Moment hierarchy for the spin-1 Heisenberg model on the J₁–J₂–J₃ honeycomb lattice, J = (1, 0.6, 0.8)

Spins 1 sit on the infinite J₁–J₂–J₃ honeycomb lattice. Its 2D cell has two sites (A1, A2), and A2(−1,0) is A2 shifted by (−1,0) cells. Each cell's twelve bonds form three symmetry classes:
class 1, J₁ = 1: A1–A2, A1–A2(−1,0), A1–A2(0,−1) (first neighbours, making a connected net)
class 2, J₂ = 0.6: A1–A1(1,0), A1–A1(0,1), A1–A1(1,−1), A2–A2(1,0), A2–A2(0,1), A2–A2(1,−1) (second neighbours, making separate nets)
class 3, J₃ = 0.8: A1–A2(1,−1), A1–A2(−1,1), A1–A2(−1,−1) (third neighbours, making separate nets)
H = Σ J Sᵢ·Sⱼ counts each bond once, with ħ = 1. Bound the ground-state energy per site, e.

Bounds and proved ranges are rounded outwards (lower ends down, upper ends up), and a tiny safety margin can shift even round values. Gaps and percentages come from the printed numbers.

Let c₁, c₂, c₃ be the means of ⟨S·S⟩ over each class. Then e = 1.5 c₁ + 1.8 c₂ + 1.2 c₃. Adding angular momenta shows c₂ + 3c₃ ≥ −5 on a four-arm star (A1, A1(1,0), A2(1,−1), A2(−1,1), A2(−1,−1)), 6c₂ + 3c₃ ≥ −10 on a nine-arm star and 6c₁ + 6c₂ + 3c₃ ≥ −6 on a 6-site simplex (A1, A2, A1(1,0), A2(0,−1), A1(1,−1), A2(1,−1)). Multiplying by 0.12, 0.03 and 0.25 and summing gives e ≥ −2.4000.

Any state bounds e from above. These repeat a unit along the given cell vectors, perhaps with commuting or disjoint gates on top, so that interval arithmetic can evaluate them on the infinite lattice.
optimized unit | repeated by | e ≤
four unentangled spins | (1,0) (1,−2) | −1.3 + 10⁻⁶
four spins with 24 commuting gates exp(−iθSᶻSᶻ), one a bond, in local axes | (1,0) (1,−2) | −1.5548
two 10-site clusters | (4,−2) (1,2) | −1.4738
two 10-site clusters joined by six 3-site and one 2-site gate | (4,−2) (1,2) | −1.5320

The matrix ⟨P†Q⟩ over any list of operators is positive semidefinite in every state. A ground state averaged over symmetries keeps its energy, so entries can be equated under translations and 12 point operations, and many vanish or coincide by spin symmetries and time reversal. Optimizing over the remaining entries, or moments, is a semidefinite program, whose dual certificate is verified in interval arithmetic. The list is centred on A1, with 1 included, and reach is the sum of an operator's sites' distances from the centre, in bonds. For example, with A1, A2, A1(1,0) as sites 0 to 2, the matrix's real part, summed over components, includes
P \ Q | S₀ | S₁ | S₂ | iS₀×S₁ | iS₀×S₂
S₀ | 2 | c₁ | c₂ | −c₁ | −c₂
S₁ | c₁ | 2 | c₁ | c₁ | 0
S₂ | c₂ | c₁ | 2 | 0 | c₂
iS₀×S₁ | −c₁ | c₁ | 0 | 4 − c₁ − ⟨(S₀·S₁)²⟩ | 2c₁ − Re⟨(S₀·S₁)(S₀·S₂)⟩
iS₀×S₂ | −c₂ | 0 | c₂ | 2c₁ − Re⟨(S₀·S₁)(S₀·S₂)⟩ | 4 − c₂ − ⟨(S₀·S₂)²⟩

rung | operators added (how many) | moments | e ≥ | relative gap to −1.5548 | uncertified c₁, c₂, c₃ | seconds
1 | Sᵢ to reach 1 (13) | 7 | −2.6001 | 67% | 0.67, −0.67, −2.00 | <0.1
2 | Sᵢ to reach 3 (73) | 39 | −2.6001 | 67% | 0.67, −0.67, −2.00 | <0.1
3 | Sᵢ·Sⱼ on bonds to reach 2 (45) | 116 | −2.6001 | 67% | 0.67, −0.67, −2.00 | <0.1
4 | Sᵢ×Sⱼ on bonds to reach 3 (111) | 456 | −1.7420 | 12% | 0.19, −0.36, −1.14 | 0.8
5 | rank-2 SᵢSⱼ on bonds to reach 2 (45) | 456 | −1.7420 | 12% | 0.19, −0.36, −1.14 | 0.7
6 | products of spins two steps apart to reach 2 (171) | 1323 | −1.7132 | 10% | 0.18, −0.35, −1.12 | 3
7 | Sᵢ to reach 6 (253); Sᵢ·Sⱼ on bonds to reach 6 (357); Sᵢ×Sⱼ on bonds to reach 4 (165); rank-2 SᵢSⱼ on bonds to reach 6 (357) | 5115 | −1.6981 | 9.2% | 0.17, −0.34, −1.12 | 130
Rank 2 is the symmetric traceless part of the tensor product, and pairs two steps apart get all three products. Three-spin products live on connected triples, as Sᵢ(Sⱼ·Sₖ) and Sᵢ·(Sⱼ×Sₖ). The levels of a three-arm star require 3c₃ ≥ −4, but rungs 1, 2 and 3 have −6.00, −6.00 and −6.00. Rung 4 has −3.42.

Starting from rung 6's −1.7132, each group of operators is either dropped or extended by one shell, and the extensions' gains were used to choose rung 7:
operators | e ≥ if dropped | next reach (how many) | moments | e ≥ if extended
Sᵢ | −2.1970 | 4 (121) | 1348 | −1.7054
Sᵢ·Sⱼ on bonds | −1.8213 | 3 (111) | 1584 | −1.7132
Sᵢ×Sⱼ on bonds | −1.8218 | 4 (165) | 1831 | −1.7128
rank-2 SᵢSⱼ on bonds | −1.7132 | 3 (111) | 1584 | −1.7132
products of spins two steps apart | −1.7420 | 3 (495) | 2581 | −1.7118
three-spin products | absent | 2 (264) | 2754 | −1.7110
Dropping Sᵢ costs most, 0.4838 or 305% of that rung's gap. Of the extensions that were run, that of Sᵢ gains most, 0.0078 or 4.9% of that rung's gap.

Rung 7 raises the −2.4000 worked out above to −1.6981, with a separate certificate that isn't printed. So −1.6981 ≤ e ≤ −1.5548, which is 0.2548 to 0.3981 below the unentangled state's −1.3. Minimizing and maximizing a mean under rung 6 and e ≤ −1.5548 bounds it too.
symmetry-averaged mean | rung 7, uncertified | best trial state | proved range
c₁ | 0.175 | 0.241 | −0.782 to 0.385
c₂ | −0.343 | −0.316 | −0.566 to 0.460
c₃ | −1.118 | −1.123 | −1.265 to −0.535 (valid, but the solve stopped short)
S·S on A1–A2(1,0) (2 steps) | 0.291 | not run | −0.376 to 0.474
S·S on A1–A1(1,1) (2 steps) | −0.155 | not run | −0.439 to 0.590
S·S on A1–A2(1,1) (3 steps) | −0.784 | not run | −1.309 to 0.396
S·S on A1–A2(2,0) (3 steps) | 0.199 | not run | not run
S·S on A1–A2(2,1) (4 steps) | 0.292 | not run | not run

At other values of J₂, rung 6 and a state with commuting gates, its repeating unit and angles chosen afresh for each row, give these bounds, beside the rung's uncertified means:
J₂ | e ≥ | e ≤ | relative gap | c₁ | c₂ | c₃ | S·S on A1–A2(1,0)
0 | −3.0199 | −2.9373 | 2.8% | −1.15 | 0.95 | −1.08 | −0.91
0.2 | −2.4598 | −2.3655 | 4.0% | −1.15 | 0.92 | −1.07 | −0.85
0.4 | −1.9291 | −1.8020 | 7.1% | −1.11 | 0.83 | −1.05 | −0.72
0.8 | −1.9611 | −1.7668 | 11% | 0.24 | −0.45 | −1.03 | 0.30
1 | −2.2512 | −2.0060 | 12% | 0.23 | −0.51 | −0.88 | 0.25
1.4 | −2.9191 | −2.5437 | 15% | 0.16 | −0.59 | −0.56 | 0.12